Raising a lower bound a few operators at a time: 6 electrons in 5 orbitals of hydrazoic acid with its N1–H bond stretched to 1.15 Å

Hydrazoic acid (HN₃, SMILES N=[N+]=[N-], with its heavy atoms numbered from the left), with its N1–H bond stretched from 1.00 to 1.15 Å. Bond lengths in Å: N1–N2 1.19; N2–N3 1.12. We keep 6 electrons in 5 delocalized RHF/cc-pVDZ orbitals, named by their main parts, and freeze the other 16. Filled in the mean field: 1 = σ(N1–N2), 2 = π(N2–N3) + π(N1–N2), 3 = π(N2–N3) − π(N1–N2). Empty: 4 = π*(N1–N2–N3), 5 = σ*(N1–N2).

Let a_p and b_p remove an up and a down electron from orbital p, and E_pq = a_p†a_q + b_p†b_q. Then H = Σ h_pq E_pq + ½ Σ (pq|rs) (E_pq E_rs − δ_qr E_ps) is defined by these rounded integrals, with h_pq = h_qp and (pq|rs) = (qp|rs) = (rs|pq). Any others are set to zero. That can drop small repulsion integrals, apart from their mean field, which we add to h. With that and the rounding, this H is only a model of the active space. Energies are in millihartree.
h11 = −4118, h22 = −2985, h33 = −2467, h44 = −2431, h55 = −2477, h15 = 79, h23 = 180, h24 = 339, h34 = 182
(11|11) = 890, (11|22) = 544, (11|33) = 463, (11|44) = 532, (11|55) = 802, (22|22) = 519, (22|33) = 420, (22|44) = 514, (22|55) = 517, (33|33) = 453, (33|44) = 441, (33|55) = 480, (44|44) = 535, (44|55) = 524, (55|55) = 808
(12|12) = 54, (13|13) = 27, (14|14) = 29, (15|15) = 178, (23|23) = 117, (24|24) = 122, (25|25) = 24, (34|34) = 129, (35|35) = 22, (45|45) = 35
(11|15) = −33, (11|23) = −104, (11|24) = −113, (11|34) = −85, (22|15) = −65, (22|23) = 20, (22|24) = −84, (22|34) = 13, (33|15) = 44, (33|23) = −23, (33|24) = 31, (33|34) = −26, (44|15) = −56, (44|23) = 25, (44|24) = −58, (44|34) = 21, (55|15) = 24, (55|23) = −116, (55|24) = −80, (55|34) = −116
(12|13) = −31, (12|14) = −25, (12|25) = −14, (12|35) = −15, (12|45) = 40, (13|14) = 2, (13|25) = −5, (13|35) = 20, (13|45) = −23, (14|25) = 25, (14|35) = −9, (14|45) = −18, (15|23) = −58, (15|24) = 88, (15|34) = −63, (23|24) = 9, (23|34) = 115, (24|34) = 15, (25|35) = −13, (25|45) = −11, (35|45) = −15

E₀ is the lowest energy of this finite-basis H for 6 electrons with total spin 0. ⟨H⟩ is linear in the moments γ_pq = ⟨E_pq⟩ and Γ(pq|rs) = ⟨E_pq E_rs⟩ − δ_qr γ_ps, the spin-free one- and two-electron reduced density matrices (RDMs). As H is real, we can take the state to be real, with γ_pq = γ_qp and Γ(pq|rs) = Γ(rs|pq) = Γ(qp|sr). Minimizing ⟨H⟩ over all values of the moments that meet a chosen set of necessary conditions is a semidefinite program, and gives a lower bound (the variational 2-RDM method, or bootstrap).

Our operators are the excitations E_pq, the triplet excitations M_pq = √6 b_p†a_q, the singlet pairs S_pq = b_q a_p + b_p a_q, the triplet pairs T_pq = √6 a_q a_p, the hole pairs S† and T†, and c_p = √2 a_p and c†. The square roots only clear fractions. Averaging a state over all directions of its spin leaves γ and Γ unchanged, so we always do so, for trial states too. Then γ and Γ determine the averages of our operators' products. Normal ordering gives
⟨E_pq†E_rs⟩ = δ_pr γ_qs + Γ(qp|rs)
⟨M_pq†M_rs⟩ = 3δ_pr γ_qs − Γ(qp|rs) − 2Γ(qs|rp)
⟨S_pq†S_rs⟩ = Γ(pr|qs) + Γ(ps|qr)

The N-representability conditions that we impose are:
- Sum rules, two for the number of electrons and one for the total spin: Σ γ_pp = 6, Σ_r Γ(pq|rr) = 5γ_pq and Σ_r Γ(pr|rq) = −γ_pq.
- Box bounds: 0 ≤ γ_pp ≤ 2, 0 ≤ Γ(pp|qq) ≤ 4, and any other γ is within ±1 and Γ within ±2.
- ⟨A†A⟩ ≥ 0 for each single operator A above.
- The square O†O has ⟨O†O⟩ ≥ 0 for every real combination O of the operators in a chosen basis, so that their moment matrix ⟨A†B⟩ is positive semidefinite. It has a block for each type of operator, and the constant 1 counts as type E. Complete blocks give the P (S, T), Q (S†, T†) and G (E, M) conditions.

This H is small enough to diagonalize, so we do that first. To make a trial state, we take the main kets of the exact lowest state, and optimize and round their amplitudes. This trial state, which we don't normalize, gives an upper bound. In its kets, pq creates the singlet pair a_p†b_q† + a_q†b_p†, and pp creates a_p†b_p†.
ψ = 200|11 22 33⟩ − 31|11 22 44⟩ − 16|11 33 44⟩ − 10|22 33 55⟩ + 5|11 23 44⟩ − 5|11 24 33⟩ + 4|15 22 34⟩ − 4|15 24 33⟩ + 3|11 22 34⟩ + 3|12 33 45⟩ − 2|11 22 55⟩ − 2|11 23 55⟩ − 2|11 33 55⟩ + 2|15 22 33⟩ − 2|15 22 44⟩ − 2|22 33 44⟩ + 2|22 44 55⟩ − |13 22 45⟩ + |33 44 55⟩
Its energy is U ≈ −12021.651, and its correlation energy, counted from its first ket, is 56. The orbitals hold 1.99, 1.98, 1.95, 0.07 and 0.01 electrons. By the gap we mean U minus the lower bound, and by a gain or loss a rise or fall of the lower bound. We also solve with complete blocks beforehand, and use that bound and E₀ to judge our progress and decide when to stop.

We start from 10 operators, and add 17 by a quick search that, after each solve, takes the candidate with the highest estimated gain per operator. That gives this basis:
Complete blocks: S†, T†
Block S: S44, S55
The bound is then −12157.7.

At each step we look for single operators or small groups that would rule out the current minimizer, and shortlist them, mainly by cheap estimates that use ψ. We try each candidate by solving again, and keep the one that raises the bound most per operator. Those that we show or work through are picked afterwards: the winner, and a sample that favours large gains and violations. Choices are made before rounding, and ties or very near ties are broken arbitrarily. Gains, losses and computed bounds follow from the rounded gaps, so a very small gain or loss shows as zero. Moments, matrix entries, weights and other diagnostics are each rounded from unrounded values, so they can disagree in the last digits, or show as zero when small. Numbers are computed in floating point unless they are called proved. Proved bounds are rounded outwards, and the windows between them come from the printed numbers, as do percentages. By the minimizer we mean the optimal moments, taken near their analytic centre if they aren't unique.

The dual solution is a certificate: it writes ⟨H⟩ as the bound plus nonnegative terms, such as weighted squares. A term's slack is its value in ψ, so the slacks add up to the gap and show where the bound, or ψ, falls short. In a tight certificate, an operator's square can therefore have a large weight only if the operator nearly annihilates ψ. A certificate's split into squares isn't unique, so squares that we quote in different places can come from different splits. If a square averages to −v at the minimizer, forcing it up to zero should raise the bound by about kv²/2, where k is its stiffness. A new operator often gains more than that, since it allows other squares too. One extra solve gives the stiffness of every square: 1/k = gᵀ(∇²Φ)⁻¹g, where g is the gradient of that average with respect to the independent moments, and Φ = −μ Σ log det is the interior-point solver's barrier, summed over the blocks and scalar inequalities, at the central path's point with μ = gap/200.

Step 1. The gap is 136.0. We try 22 candidates, and show 7.
Slack in each block or other part of the certificate, leaving out any that rounds to zero: single operators 1, S 1, S† 93, T† 41.
Terms with most slack, taking at most one from each block: the square of S35† − 0.65 S12† + 0.47 S13† − 0.47 S45† + … with weight 110 has 45; the square of T12† − 0.88 T13† − 0.4 T14† − 0.23 T45† + … with weight 131 has 31.
The off-diagonal moments that lower the minimizer's energy most, relative to ψ, are Γ(34|55) = 0.26 (0.00 in ψ; coefficient −232 in ⟨H⟩, counting every term with this moment), Γ(15|24) = −0.38 (−0.11 in ψ; coefficient 176 in ⟨H⟩), Γ(15|34) = 0.40 (0.09 in ψ; coefficient −126 in ⟨H⟩) and Γ(15|15) = −0.29 (−0.10 in ψ; coefficient 178 in ⟨H⟩).
add | lowest eigenvector of the enlarged matrix | eigenvalue −v | eigenvector's square in ψ | k | kv²/2 | gain
E34, E44, E55 | 0.6 E34 − 0.6 E55 + 0.5 E44 | −0.29 | 0.051 | 1400 | 59 | 41.5
E34, E55 | 0.8 E55 − 0.6 E34 | −0.14 | 0.031 | 2800 | 27 | 15.6
E35, E45 | 0.7 E45 − 0.7 E35 | −0.24 | 0.007 | 2100 | 60 | 44.5
M25, M35 | 0.8 M35 + 0.6 M25 | −0.11 | 0.001 | 560 | 3.4 | 5.7
M35, M45 | 0.7 M35 + 0.7 M45 | −0.79 | 0.014 | 260 | 81 | 46.7
S33 | 0.8 S55 + 0.6 S44 + 0.1 S33 | −0.050 | 0.029 | 370 | 0.5 | 0.8
S34 | 0.7 S34 + 0.7 S44 − 0.09 S55 | −0.50 | 0.059 | 450 | 56 | 44.0
We keep S34. Since S34 takes an electron from the nearly empty π*(N1–N2–N3), it nearly annihilates ψ, and its square averages to only 0.023 there. The new certificate has S34 in the square of S34 + 0.54 S44 − 0.05 S55, with weight 117, and its cross terms with S34 supply −25 of the coefficient −30 of Γ(35|45) in ⟨H⟩.

Step 2. The gap is 92.0. We try 22 candidates, and show 10.
(a) The minimizer has Γ(25|54) = 0.08 (0.00 in ψ; coefficient −22 in ⟨H⟩), Γ(45|45) = −0.07 (0.00 in ψ; coefficient 35 in ⟨H⟩), Γ(45|54) = −0.05 (0.00 in ψ; coefficient 35 in ⟨H⟩), γ44 = 0.13, γ55 = 0.05, Γ(25|45) = 0.05 and Γ(25|52) = −0.02. For O = E45 − 0.8 E25 + 0.6 E54,
⟨O†O⟩ = [γ55 + Γ(45|54)] + 0.64[γ55 + Γ(25|52)] + 0.36[γ44 + Γ(45|54)] − 1.6Γ(25|54) + 1.2Γ(45|45) − 0.96Γ(25|45) = 0.00 + 0.02 + 0.03 − 0.13 − 0.08 − 0.05 = −0.21, against 0.042 in ψ.
Adding E25, E45 and E54 would give the enlarged matrix the lowest eigenvalue −0.11, whose eigenvector's square has stiffness 580, which suggests a gain of 3.5. They gain 4.2.
(b) The minimizer has Γ(34|44) = −0.065 (0.00 in ψ; coefficient 42 in ⟨H⟩), Γ(33|34) = −0.12 (0.03 in ψ; coefficient −52 in ⟨H⟩), Γ(33|33) = 1.92, Γ(33|44) = 0.12, Γ(34|34) = −0.37, Γ(34|43) = −0.04 and Γ(44|44) = 0.11. For O = S34 + 0.9 S44 + 0.2 S33,
⟨O†O⟩ = [Γ(33|44) + Γ(34|43)] + 1.62Γ(44|44) + 0.08Γ(33|33) + 3.6Γ(34|44) + 0.8Γ(33|34) + 0.72Γ(34|34) = 0.080 + 0.178 + 0.154 − 0.234 − 0.096 − 0.266 = −0.184, against 0.073 in ψ.
Adding S33 would give eigenvalue −0.13 and stiffness 430, so we expect 3.6. It gains 3.4.
Gains from other candidates: E15, E43 and E55 → 7.1; M15, M24 and M55 → 7.7; M15, M44 and M55 → 4.4; M25, M35 and M45 → 3.6; M25 and M45 → 1.4; S15 → 6.3; S22 → 3.5; S22, S24 and S33 → 9.5.
We keep S15, which takes a singlet pair from σ(N1–N2) and σ*(N1–N2). Since S15 takes an electron from the nearly empty σ*(N1–N2), it nearly annihilates ψ, and its square averages to only 0.011 there. The new certificate has S15 in the square of S15 − 0.8 S34 + 0.45 S55 − 0.17 S44, with weight 64.

Step 3. The gap is 85.7. We try 22 candidates, and show 12.
(a) The minimizer has Γ(15|24) = −0.47 (−0.11 in ψ; coefficient 176 in ⟨H⟩), γ22 = 1.95, γ55 = 0.055, Γ(15|51) = 0.001 and Γ(24|42) = −0.05. For O = E15 + 0.2 E42,
⟨O†O⟩ = [γ55 + Γ(15|51)] + 0.04[γ22 + Γ(24|42)] + 0.4Γ(15|24) = 0.056 + 0.076 − 0.188 = −0.056, against 0.050 in ψ.
Adding E15 and E42 would give eigenvalue −0.056 and stiffness 2500, so we expect 3.9. They gain 4.5.
(b) The minimizer has Γ(25|54) = 0.09 (0.00 in ψ; coefficient −22 in ⟨H⟩) and Γ(55|55) = 0.06 (0.01 in ψ). For A = M55 and B = M24,
⟨A†A⟩ = 3γ55 − 3Γ(55|55) = 0
⟨A†B⟩ = −Γ(24|55) − 2Γ(25|54) = −0.25, ⟨B†B⟩ = 3γ44 − 2Γ(22|44) − Γ(24|42) = 0.16
So O = A + 0.7B has ⟨O†O⟩ = −0.27, against 0.040 in ψ.
Adding M24 and M55 would give eigenvalue −0.18 and stiffness 200, so we expect 3.2. They gain 3.5.
Gains from other candidates: E15, E42 and E43 → 28.2; E25, E35 and E45 → 6.6; M24, M44 and M55 → 3.5; M25, M41 and M45 → 4.1; M25 and M45 → 3.5; S11, S22 and S33 → 6.7; S22 → 2.5; S22 and S33 → 6.1; S24 → 2.4; S33 → 2.1.
We keep E15, E42 and E43. To see why E15 and E42 go together, note that E15|15 24 33⟩ = 2 E42|11 22 33⟩ and E15|12 33 45⟩ = −E42|11 22 33⟩. In ψ, |15 24 33⟩, |12 33 45⟩ and |11 22 33⟩ have amplitudes −4, 3 and 200, so they cancel in E15 + 0.055 E42. Its square averages to 0.010 in ψ, against 0.015 for E15 alone. The new certificate has E42 in the square of E15 + 0.11 E42 − 0.09 E43, with weight 424, and its cross terms with E42 supply 97 of the coefficient 176 of Γ(15|24) in ⟨H⟩.

Step 4. The gap is 57.5. We try 22 candidates, and show 7.
Slack by part: single operators 4, E 7, S 7, S† 28, T† 12.
The minimizer has Γ(34|55) = 0.12 (0.00 in ψ; coefficient −232 in ⟨H⟩) and Γ(34|34) = −0.45 (−0.30 in ψ; coefficient 129 in ⟨H⟩). For A = E34, B = E55, C = E44 and D = E43,
⟨A†A⟩ = γ44 + Γ(34|43) = 0.13
⟨A†B⟩ = Γ(34|55) = 0.12, ⟨B†B⟩ = γ55 + Γ(55|55) = 0.06
⟨A†C⟩ = Γ(34|44) = −0.08, ⟨B†C⟩ = Γ(44|55) = 0.04, ⟨C†C⟩ = γ44 + Γ(44|44) = 0.34
⟨A†D⟩ = Γ(34|34) = −0.45, ⟨B†D⟩ = Γ(34|55) = 0.12, ⟨C†D⟩ = γ34 + Γ(34|44) = −0.25, ⟨D†D⟩ = γ33 + Γ(34|43) = 1.84
So O = A − 0.8B + 0.4C + 0.3D has ⟨O†O⟩ = −0.28, against 0.077 in ψ.
Adding E34, E44 and E55 would give eigenvalue −0.18 and stiffness 1000, so we expect 16. They gain 17.9, and separately they gain 1.8, 0.4 and 1.0.
Other candidates:
add | eigenvector | −v | in ψ | k | kv²/2 | gain
E34 | 0.7 E15 − 0.6 E34 − 0.2 E43 + 0.07 E42 | −0.045 | 0.027 | 1000 | 1.0 | 1.8
E34, E55 | 0.7 E34 − 0.6 E55 − 0.3 E15 + 0.2 E43 + … | −0.13 | 0.031 | 1400 | 12 | 11.8
E51 | E15 + 0.1 E51 + 0.1 E42 − 0.09 E43 | −0.031 | 0.023 | 34000 | 16 | 12.7
E55 | E15 + 0.3 E55 − 0.1 E43 + 0.1 E42 | −0.0045 | 0.018 | 50000 | 0.5 | 1.0
M34, M43, M44 | 0.7 M34 − 0.7 M44 − 0.2 M43 | −0.31 | 0.066 | 270 | 13 | 11.5
S33 | 0.7 S44 + 0.6 S34 + 0.3 S55 + 0.2 S33 + … | −0.19 | 0.091 | 310 | 5.6 | 8.3
We keep E51, which moves an electron from σ(N1–N2) to σ*(N1–N2). Note that E15|22 33 55⟩ = E51|11 22 33⟩. These kets have amplitudes −10 and 200 in ψ, so they cancel in E15 + 0.05 E51. Its square averages to 0.011 in ψ, against 0.015 for E15 alone. The new certificate has E51 in the square of E15 + 0.09 E42 + 0.09 E51 − 0.07 E43, with weight 555, and its cross terms with E51 supply 96 of the coefficient 178 of Γ(15|15) in ⟨H⟩.

Step 5. The gap is 44.8. We try 22 candidates, and show 8.
Terms with most slack: the square of S22† + 0.75 S33† + 0.45 S11† + 0.36 S44† + … with weight 81 has 10; the square of T14† − 0.95 T13† + 0.82 T35† + 0.78 T12† + … with weight 32 has 8; the square of S34 + 0.51 S44 − 0.15 S15 + 0.08 S55 with weight 121 has 6.
The minimizer has Γ(34|55) = 0.12 (0.00 in ψ; coefficient −232 in ⟨H⟩), Γ(34|34) = −0.44 (−0.30 in ψ; coefficient 129 in ⟨H⟩), γ33 = 1.89, γ44 = 0.17, γ55 = 0.02, Γ(34|43) = −0.05 and Γ(55|55) = 0.02. For O = E34 − 0.9 E55 + 0.3 E43,
⟨O†O⟩ = [γ44 + Γ(34|43)] + 0.81[γ55 + Γ(55|55)] + 0.09[γ33 + Γ(34|43)] − 2.34Γ(34|55) + 0.6Γ(34|34) = 0.12 + 0.03 + 0.17 − 0.28 − 0.26 = −0.22, against 0.062 in ψ.
Adding E34 and E55 would give eigenvalue −0.14 and stiffness 1300, so we expect 13. They gain 14.4, and separately they gain 1.9 and 0.8.
Other candidates:
add | eigenvector | −v | in ψ | k | kv²/2 | gain
M25, M35, M45 | 0.7 M45 + 0.6 M35 + 0.5 M25 | −0.41 | 0.012 | 120 | 10 | 11.2
M34, M43, M44 | 0.7 M44 − 0.7 M34 + 0.2 M43 | −0.31 | 0.073 | 290 | 14 | 12.2
M35, M45 | 0.7 M45 + 0.7 M35 | −0.29 | 0.014 | 170 | 7.1 | 9.9
S11 | 0.9 S55 + 0.3 S44 + 0.3 S15 + 0.08 S11 + … | −0.019 | 0.019 | 4000 | 0.7 | 1.0
S23 | 0.9 S34 + 0.4 S44 − 0.2 S15 + 0.09 S23 + … | −0.016 | 0.034 | 7300 | 0.9 | 1.8
S24 | 0.6 S24 + 0.5 S34 − 0.5 S55 + 0.3 S44 + … | −0.077 | 0.029 | 200 | 0.6 | 2.8
S33 | 0.7 S34 + 0.6 S44 + 0.3 S55 + 0.2 S33 + … | −0.20 | 0.10 | 300 | 6.0 | 8.8
We keep S33. Note that S44|11 22 44⟩ = S33|11 22 33⟩. These kets have amplitudes −31 and 200 in ψ, so they cancel in S44 + 0.15 S33. Its square averages to 0.031 in ψ, against 0.12 for S44 alone. The new certificate has S33 in the square of S34 + 0.9 S44 + 0.32 S55 + 0.12 S33 + …, with weight 63, and its cross terms with S33 supply 28 of the coefficient 129 of Γ(34|34) in ⟨H⟩.

Step 6. The gap is 36.0. We try 23 candidates, and show 8.
The minimizer has Γ(25|54) = 0.09 (0.00 in ψ; coefficient −22 in ⟨H⟩), γ55 = 0.03, Γ(25|52) = −0.02 and Γ(45|54) = −0.03. For O = E25 − E45,
⟨O†O⟩ = [γ55 + Γ(25|52)] + [γ55 + Γ(45|54)] − 2Γ(25|54) = 0.010 + 0.000 − 0.180 = −0.170, against 0.013 in ψ.
Adding E25 and E45 would give eigenvalue −0.089 and stiffness 1100, so we expect 4.4. They gain 3.4, though neither helps alone.
Other candidates:
add | eigenvector | −v | in ψ | k | kv²/2 | gain
E24 | 0.7 E24 + 0.7 E15 + 0.2 E42 + 0.1 E51 + … | −0.078 | 0.028 | 1500 | 4.6 | 6.3
E33 | E15 + 0.1 E42 − 0.09 E43 − 0.04 E33 + … | −0.0071 | 0.015 | 19000 | 0.5 | 1.2
M24, M44, M55 | 0.6 M24 + 0.6 M55 − 0.5 M44 | −0.28 | 0.039 | 66 | 2.6 | 2.8
M24, M55 | 0.8 M55 + 0.6 M24 | −0.19 | 0.027 | 170 | 3.1 | 2.7
M25, M45 | 0.7 M25 + 0.7 M45 | −0.19 | 0.017 | 91 | 1.6 | 1.6
S22 | 0.8 S44 + 0.4 S55 + 0.4 S34 + 0.1 S22 + … | −0.056 | 0.030 | 1400 | 2.2 | 4.4
S24 | 0.7 S24 + 0.5 S44 − 0.4 S55 + 0.3 S34 + … | −0.10 | 0.035 | 170 | 0.9 | 2.3
We keep E24. The new certificate has E24 in the square of E15 + 0.18 E24 + 0.09 E42 + 0.09 E51 + …, with weight 535.

Step 7. The gap is 29.74. We try 22 candidates, and show 7.
Terms with most slack: the square of T14† − 0.54 T13† + 0.54 T35† + 0.46 T12† + … with weight 62 has 6; the square of E15 + 0.18 E24 + 0.09 E42 + 0.09 E51 + … with weight 535 has 5.
(a) The minimizer has Γ(25|45) = 0.051 (0.00 in ψ; coefficient −22 in ⟨H⟩), Γ(22|44) = 0.15, Γ(24|42) = −0.07 and Γ(55|55) = 0.024. For O = S55 − 0.9 S24,
⟨O†O⟩ = 2Γ(55|55) + 0.81[Γ(22|44) + Γ(24|42)] − 3.6Γ(25|45) = 0.048 + 0.065 − 0.184 = −0.071, against 0.056 in ψ.
Adding S24 would give eigenvalue −0.082 and stiffness 170, so we expect 0.57. It gains 2.07.
(b) The minimizer has Γ(25|54) = 0.074 (0.00 in ψ; coefficient −22 in ⟨H⟩), γ55 = 0.024, Γ(25|52) = −0.02, Γ(25|53) = −0.01, Γ(35|53) = −0.02, Γ(35|54) = 0.03 and Γ(45|54) = −0.02. For O = E45 − 0.9 E25 − 0.5 E35,
⟨O†O⟩ = [γ55 + Γ(45|54)] + 0.81[γ55 + Γ(25|52)] + 0.25[γ55 + Γ(35|53)] − 1.8Γ(25|54) − Γ(35|54) + 0.9Γ(25|53) = 0.004 + 0.003 + 0.001 − 0.133 − 0.030 − 0.009 = −0.164, against 0.012 in ψ.
Adding E25, E35 and E45 would give eigenvalue −0.079 and stiffness 750, so we expect 2.3. They gain 3.47, though none of them helps alone.
(c) The minimizer has Γ(15|43) = 0.035 (−0.01 in ψ; coefficient −126 in ⟨H⟩), Γ(15|34) = 0.17 (0.09 in ψ; coefficient −126 in ⟨H⟩), Γ(34|34) = −0.36 (−0.30 in ψ; coefficient 129 in ⟨H⟩), γ33 = 1.93, γ44 = 0.117, Γ(15|51) = 0.01 and Γ(34|43) = −0.041. For O = E34 − 0.9 E15 + 0.3 E43,
⟨O†O⟩ = [γ44 + Γ(34|43)] + 0.81[γ55 + Γ(15|51)] + 0.09[γ33 + Γ(34|43)] − 1.8Γ(15|43) + 0.6Γ(34|34) − 0.54Γ(15|34) = 0.076 + 0.028 + 0.170 − 0.063 − 0.216 − 0.092 = −0.097, against 0.039 in ψ.
Adding E34 would give eigenvalue −0.079 and stiffness 1500, so we expect 4.7. It gains 9.39.
Gains from other candidates: E25, E45 and E54 → 2.51; E32 → 1.87; M24 and M55 → 1.62; S22 → 2.85.
We keep E34. The new certificate has E34 in the square of E15 + 0.26 E24 − 0.24 E34 − 0.08 E43 + …, with weight 514, and its cross terms with E34 supply 20 of the coefficient 129 of Γ(34|34) in ⟨H⟩.

Step 8. The gap is 20.35. We try 22 candidates, and show 10.
Terms with most slack: the square of S12† − 0.93 S25† − 0.9 S14† + 0.24 S45† + … with weight 56 has 4.0; the square of S34 + 0.75 S44 − 0.19 S15 + 0.12 S33 + … with weight 86 has 3.7.
add | eigenvector | −v | in ψ | k | kv²/2 | gain
1 | E24 + 0.2 E42 + 0.1 E15 + 0.1 + … | −0.013 | 0.017 | 7200 | 0.61 | 0.70
E33 | E24 + 0.2 E15 + 0.2 E42 + 0.07 E33 + … | −0.014 | 0.018 | 7500 | 0.74 | 0.81
E44 | 0.8 E24 + 0.4 E44 + 0.4 E34 − 0.2 E15 + … | −0.051 | 0.037 | 910 | 1.2 | 2.08
E55 | 0.7 E24 − 0.7 E55 + 0.2 E34 + 0.1 E42 + … | −0.085 | 0.018 | 690 | 2.5 | 3.47
M24, M42, M44 | 0.7 M44 − 0.7 M24 + 0.1 M42 | −0.23 | 0.017 | 130 | 3.4 | 2.81
M24, M55 | 0.8 M55 + 0.6 M24 | −0.19 | 0.027 | 160 | 2.9 | 2.76
M25, M45 | 0.7 M25 + 0.7 M45 | −0.24 | 0.017 | 100 | 2.9 | 2.74
S22 | 0.7 S44 + 0.5 S55 + 0.4 S34 + 0.1 S22 + … | −0.046 | 0.026 | 1400 | 1.5 | 3.19
S24 | 0.7 S24 + 0.6 S44 + 0.4 S34 − 0.3 S55 + … | −0.11 | 0.036 | 180 | 1.1 | 3.05
S25, S45 | 0.7 S45 − 0.7 S25 | −0.16 | 0.008 | 270 | 3.5 | 2.96
We keep E55, which counts the electrons in σ*(N1–N2). The new certificate has E55 in the square of E34 − 0.92 E15 − 0.68 E55 + 0.45 E24 + …, with weight 71, and its cross terms with E55 supply −44 of the coefficient −160 of Γ(24|55) in ⟨H⟩.

Step 9. The gap is 16.88. We try 22 candidates, and show 10.
(a) The minimizer has Γ(34|34) = −0.36 (−0.30 in ψ; coefficient 129 in ⟨H⟩) and Γ(34|44) = −0.036 (−0.004 in ψ; coefficient 42 in ⟨H⟩). For A = E34, B = E55, C = E43 and D = E44,
⟨A†A⟩ = γ44 + Γ(34|43) = 0.0758
⟨A†B⟩ = Γ(34|55) = 0.0089, ⟨B†B⟩ = γ55 + Γ(55|55) = 0.036
⟨A†C⟩ = Γ(34|34) = −0.3574, ⟨B†C⟩ = Γ(34|55) = 0.009, ⟨C†C⟩ = γ33 + Γ(34|43) = 1.898
⟨A†D⟩ = Γ(34|44) = −0.0356, ⟨B†D⟩ = Γ(44|55) = 0.020, ⟨C†D⟩ = γ34 + Γ(34|44) = 0.011, ⟨D†D⟩ = γ44 + Γ(44|44) = 0.204
So O = A − 0.4B + 0.2C + 0.2D has ⟨O†O⟩ = −0.0024, against 0.018 in ψ.
Adding E44 would give eigenvalue −0.013 and stiffness 19000, so we expect 1.6. It gains 2.50.
(b) The minimizer has Γ(25|45) = 0.063 (0.00 in ψ; coefficient −22 in ⟨H⟩), Γ(22|44) = 0.15, Γ(24|42) = −0.07 and Γ(55|55) = 0.018. For O = S55 − 0.8 S24,
⟨O†O⟩ = 2Γ(55|55) + 0.64[Γ(22|44) + Γ(24|42)] − 3.2Γ(25|45) = 0.036 + 0.051 − 0.202 = −0.115, against 0.047 in ψ.
Adding S24 would give eigenvalue −0.078 and stiffness 79, so we expect 0.24. It gains 0.66.
Gains from other candidates: E11 → 0.61; E32 → 0.89; M25 and M54 → 0.23; M34, M43 and M55 → 2.09; M34 and M55 → 0.29; S11 → 0.80; S22 → 1.64; S23 → 0.41.
We keep E44, which counts the electrons in π*(N1–N2–N3).

Step 10. The gap is 14.38. We try 22 candidates, and show 11.
(a) The minimizer has Γ(15|15) = −0.15 (−0.10 in ψ; coefficient 178 in ⟨H⟩) and Γ(15|32) = 0.011 (0.001 in ψ; coefficient −116 in ⟨H⟩). For A = E15, B = E23, C = E51 and D = E42,
⟨A†A⟩ = γ55 + Γ(15|51) = 0.02167
⟨A†B⟩ = Γ(15|32) = 0.01051, ⟨B†B⟩ = γ33 + Γ(23|32) = 0.0316
⟨A†C⟩ = Γ(15|15) = −0.1516, ⟨B†C⟩ = Γ(15|23) = 0.021, ⟨C†C⟩ = γ11 + Γ(15|51) = 1.99
⟨A†D⟩ = Γ(15|24) = −0.1076, ⟨B†D⟩ = Γ(23|24) = 0.010, ⟨C†D⟩ = Γ(15|42) = 0.017, ⟨D†D⟩ = γ22 + Γ(24|42) = 1.91
So O = A − 0.4B + 0.08C + 0.06D has ⟨O†O⟩ = −0.00090, against 0.0087 in ψ.
Adding E23 would give eigenvalue −0.0069 and stiffness 31000, so we expect 0.74. It gains 1.51.
(b) The minimizer has Γ(25|45) = 0.070 (0.00 in ψ; coefficient −22 in ⟨H⟩), γ44 = 0.10, γ55 = 0.017, Γ(22|55) = 0.024, Γ(25|52) = −0.02, Γ(44|55) = 0.02 and Γ(45|54) = 0.00. For O = M25 + 0.6 M54,
⟨O†O⟩ = [3γ55 − 2Γ(22|55) − Γ(25|52)] + 0.36[3γ44 − 2Γ(44|55) − Γ(45|54)] − 3.6Γ(25|45) = 0.023 + 0.094 − 0.252 = −0.135, against 0.075 in ψ.
Adding M25 and M54 would give eigenvalue −0.10 and stiffness 41, so we expect 0.21. They gain 0.30.
(c) The minimizer has Γ(55|55) = 0.017 (0.006 in ψ). For A = M55 and B = M11,
⟨A†A⟩ = 3γ55 − 3Γ(55|55) = 0
⟨A†B⟩ = −Γ(11|55) − 2Γ(15|51) = −0.014, ⟨B†B⟩ = 3γ11 − 3Γ(11|11) = 0.014
So O = A + 0.6B has ⟨O†O⟩ = −0.012, against 0.0063 in ψ.
Adding M11 and M55 would give eigenvalue −0.0092 and stiffness 3600, so we expect 0.15. They gain 0.15.
Gains from other candidates: E11 → 0.34; E22 → 0.24; E33 → 0.34; M23, M32 and M55 → 1.13; S11 → 0.65; S22 → 0.84; S23 → 0.09; S24 → 0.64.
We keep E23. The new certificate has E23 in the square of E15 − 0.8 E34 + 0.43 E55 − 0.35 E23 + …, with weight 213, and its cross terms with E23 supply 120 of the coefficient 230 of Γ(23|43) in ⟨H⟩.

Step 11. The gap is 12.87. We try 22 candidates, and show 4.
Terms with most slack: the square of S11† − 0.91 S24† + 0.81 S22† − 0.49 S23† + … with weight 67 has 2.8; the square of T12† − 0.44 T14† + 0.26 T35† − 0.19 T13† + … with weight 121 has 1.4.
Off the diagonal, the energy is lowered most by Γ(15|15) = −0.15 (−0.10 in ψ; coefficient 178 in ⟨H⟩), γ24 = −0.059 (−0.046 in ψ; coefficient 678 in ⟨H⟩) and Γ(11|34) = 0.10 (0.05 in ψ; coefficient −170 in ⟨H⟩).
Gains from some candidates: M23, M32 and M55 → 0.92; M25 and M35 → 0.41; M25 and M54 → 0.17; S22 → 0.55.
A larger group can help where its members can't. So when progress is slow, we may also add many of a block's operators at once, and repeatedly drop those that the certificate needs least. Of the groups along the way that are small enough for one step (never over 14) and keep over 15% of the gain that the pruning starts with, we take the one that gains most per operator. Blocks that are hardly violated or lack fewer than four operators are left out. A dash means that the operators added gain too little to be worth pruning, or that pruning left no such group.
block | lowest eigenvalue if complete | missing operators | gain from all | group left by pruning | its gain | per operator
E | −0.043 | 17 | 8.50 | 1, E22 | 2.34 | 1.17
M | −0.10 | 25 | 5.58 | M25, M35, M45 | 1.84 | 0.61
S | −0.090 | 10 | 3.94 | S11, S25, S35, S45 | 2.01 | 0.50
We keep the constant and E22.

Step 12. The gap is 10.53. We try 22 candidates, and show 6.
Slack by part: single operators 1.0, E 2.4, S 0.9, S† 5.0, T† 1.2.
add | eigenvector | −v | in ψ | k | kv²/2 | gain
E11 | 0.5 E34 − 0.5 E55 − 0.3 E11 + 0.4 + … | −0.0033 | 0.0018 | 95000 | 0.52 | 1.06
E25, E31, E54 | 0.9 E25 − 0.5 E54 + 0.2 E31 | −0.046 | 0.017 | 480 | 0.51 | 1.24
M25, M54 | 0.9 M25 + 0.5 M54 | −0.10 | 0.057 | 48 | 0.24 | 0.33
S11 | 0.9 S55 + 0.5 S44 − 0.1 S15 + 0.07 S11 + … | −0.020 | 0.014 | 5500 | 1.1 | 0.47
S22 | 0.7 S55 + 0.7 S44 − 0.2 S15 + 0.09 S22 + … | −0.027 | 0.016 | 2500 | 0.91 | 0.55
S24 | 0.8 S55 − 0.6 S24 + 0.2 S44 − 0.1 S34 + … | −0.10 | 0.029 | 100 | 0.50 | 0.73
We keep E11, which counts the electrons in σ(N1–N2). The sum E11 + E55 counts the electrons in σ(N1–N2) and σ*(N1–N2) together, and that number fluctuates much less than its parts: its variance is 0.0019 in ψ, against 0.016 for E11 alone. The new certificate has E11 in the square of E55 − 0.97 E34 + 0.72 E11 − 1.41 + …, with weight 109.

Step 13. The gap is 9.47. We try 22 candidates, and show 10.
Terms with most slack: the square of S11† − 0.81 S24† + 0.65 S22† − 0.55 S34† + … with weight 74 has 2.7; the square of E15 + 0.34 E24 − 0.32 E34 + 0.17 E55 + … with weight 492 has 0.8; the square of T14† − 0.99 T12† − 0.57 T35† + 0.55 T25† + … with weight 48 has 0.8.
Off the diagonal, the energy is lowered most by Γ(15|15) = −0.14 (−0.10 in ψ; coefficient 178 in ⟨H⟩), γ24 = −0.052 (−0.046 in ψ; coefficient 678 in ⟨H⟩), Γ(24|24) = −0.181 (−0.154 in ψ; coefficient 122 in ⟨H⟩) and Γ(15|23) = 0.026 (0.002 in ψ; coefficient −116 in ⟨H⟩).
add | eigenvector | −v | in ψ | k | kv²/2 | gain
E32 | 0.8 E15 − 0.5 E32 + 0.4 E23 + 0.09 E55 + … | −0.014 | 0.0046 | 14000 | 1.4 | 1.35
M11, M44 | 0.7 M44 − 0.7 M11 | −0.0027 | 0.015 | 3100 | 0.01 | 0.02
M11, M55 | 0.8 M55 + 0.6 M11 | −0.012 | 0.0038 | 8400 | 0.60 | 0.51
M15, M51 | M15 − 0.07 M51 | −0.0025 | 0.0041 | 7800 | 0.02 | 0.02
M22, M55 | 0.9 M55 − 0.5 M22 | −0.0090 | 0.015 | 6300 | 0.26 | 0.27
M25, M54 | 0.8 M25 + 0.6 M54 | −0.13 | 0.062 | 48 | 0.41 | 0.45
M51, M55 | M55 − 0.016 M51 | −0.0015 | 0.017 | 8400 | 0.01 | 0.04
S11 | 0.8 S55 + 0.5 S44 − 0.2 S34 + 0.07 S11 + … | −0.019 | 0.015 | 5200 | 0.94 | 0.39
S22 | 0.7 S44 + 0.7 S55 − 0.2 S15 + 0.08 S22 + … | −0.026 | 0.016 | 2600 | 0.88 | 0.47
S24 | 0.7 S55 − 0.6 S24 + 0.1 S44 − 0.1 S34 + … | −0.12 | 0.029 | 110 | 0.79 | 0.90
We keep E32. The new certificate has E32 in the square of E15 + 0.31 E24 − 0.14 E32 + 0.55 + …, with weight 286, and its cross terms with E32 supply −82 of the coefficient −116 of Γ(15|23) in ⟨H⟩.

Step 14. The gap is 8.12. We try 22 candidates, and show 6.
add | eigenvector | −v | in ψ | k | kv²/2 | gain
E25, E54 | 0.8 E25 − 0.5 E54 | −0.045 | 0.019 | 430 | 0.44 | 0.81
M11, M55 | 0.8 M55 + 0.6 M11 | −0.015 | 0.0036 | 8200 | 0.92 | 0.64
M22, M44 | 0.8 M44 + 0.6 M22 | −0.0039 | 0.0093 | 3300 | 0.03 | 0.03
M23, M55 | M55 + 0.3 M23 | −0.0074 | 0.020 | 4900 | 0.13 | 0.15
S11 | 0.8 S55 + 0.5 S44 − 0.2 S34 + 0.07 S11 + … | −0.018 | 0.013 | 6000 | 1.0 | 0.39
S24 | 0.7 S55 − 0.6 S24 − 0.1 S34 + 0.1 S44 + … | −0.11 | 0.029 | 100 | 0.61 | 0.78
We keep S24. The new certificate has S24 in the square of S55 + 0.6 S44 − 0.43 S15 − 0.4 S24 + …, with weight 12, and its cross terms with S24 supply −20 of the coefficient −22 of Γ(25|45) in ⟨H⟩.

In tables, O combines the new operators, and perhaps some already in the basis, so that its square has a negative average at the minimizer.

Steps 15 and 16, showing only what we keep:
step | gap | add | O | ⟨O†O⟩ | in ψ | gain
15 | 7.34 | S11 | S55 + 0.5 S44 + 0.1 S11 + 0.1 S33 | −0.011 | 0.019 | 0.45
16 | 6.89 | S22 | S55 + 0.7 S44 + 0.14 S33 + 0.1 S11 + 0.1 S22 | −0.025 | 0.018 | 0.44

With 19 operators added, the bound is −12028.10 and the gap is 6.45. We stop here to keep the program small.

To judge what completing one block would gain, we can add up kv²/2 over the negative eigenvectors that it would have at the last minimizer:
block | lowest eigenvalue | Σ kv²/2 | gain
E | −0.019 | 2.4 | 2.90
M | −0.046 | 2.1 | 2.30
S | −0.011 | 0.55 | 0.96
T | 0.0016 | 0 | 0.00
Completing every block, which gives all of P, Q and G, would leave a gap of 1.877. Adding the T1 and T2 conditions as well, ⟨O†O + OO†⟩ ≥ 0 for every cubic O, would leave 0.460.

Every eigenstate is also stationary, with ⟨[H, E_pq]⟩ = 0, which is linear in the same moments.
This is what the most violated of these conditions would have gained at step 8, where the gap was 20.35 and our choice gained 3.47:
condition | value at the minimizer | gain
⟨[H, E15]⟩ = 0 | 63 | 0.34
⟨[H, E23]⟩ = 0 | 14 | 2.12
⟨[H, E24]⟩ = 0 | 49 | 0.91
⟨[H, E34]⟩ = 0 | −20 | 0.18
Imposing them for all p and q gains 3.60 at that step, 0.03 with the final basis, and 0.000 with complete blocks.

The sum-of-squares certificate for the conditions that we chose, rounded to rational numbers and verified in exact arithmetic, proves E₀ ≥ −12028.10. These are some of its main squares:
weight | operator | slack
505 | E15 + 0.42 E24 − 0.26 E34 + 0.19 + … | 0.8
233 | S11† − 0.1 S15† + 0.07 S55† + 0.07 S22† + … | 0.5
143 | T14† + 0.59 T25† − 0.33 T35† − 0.06 T12† + … | 0.5
126 | S22† + 0.21 S33† + 0.12 S44† + 0.04 S55† + … | 0.3
97 | E34 − 0.9 E11 − 0.86 E55 + 1.64 + … | 0.2
80 | S33† − 0.32 S34† + 0.16 S44† + 0.05 S15† + … | 0.1
Note that S11†|22 33 55⟩ = S55†|11 22 33⟩. These kets have amplitudes −10 and 200 in ψ, so they cancel in S11† + 0.05 S55†. Its square averages to 0.00044 in ψ, against 0.010 for S11† alone.

With the trial state, we have proved −12028.10 ≤ E₀ ≤ −12021.65, a window of 6.45, or 12% of ψ's correlation energy. Our earlier diagonalization gave E₀ ≈ −12022.08, so the lower bound is off by 6.02 and the upper by 0.43.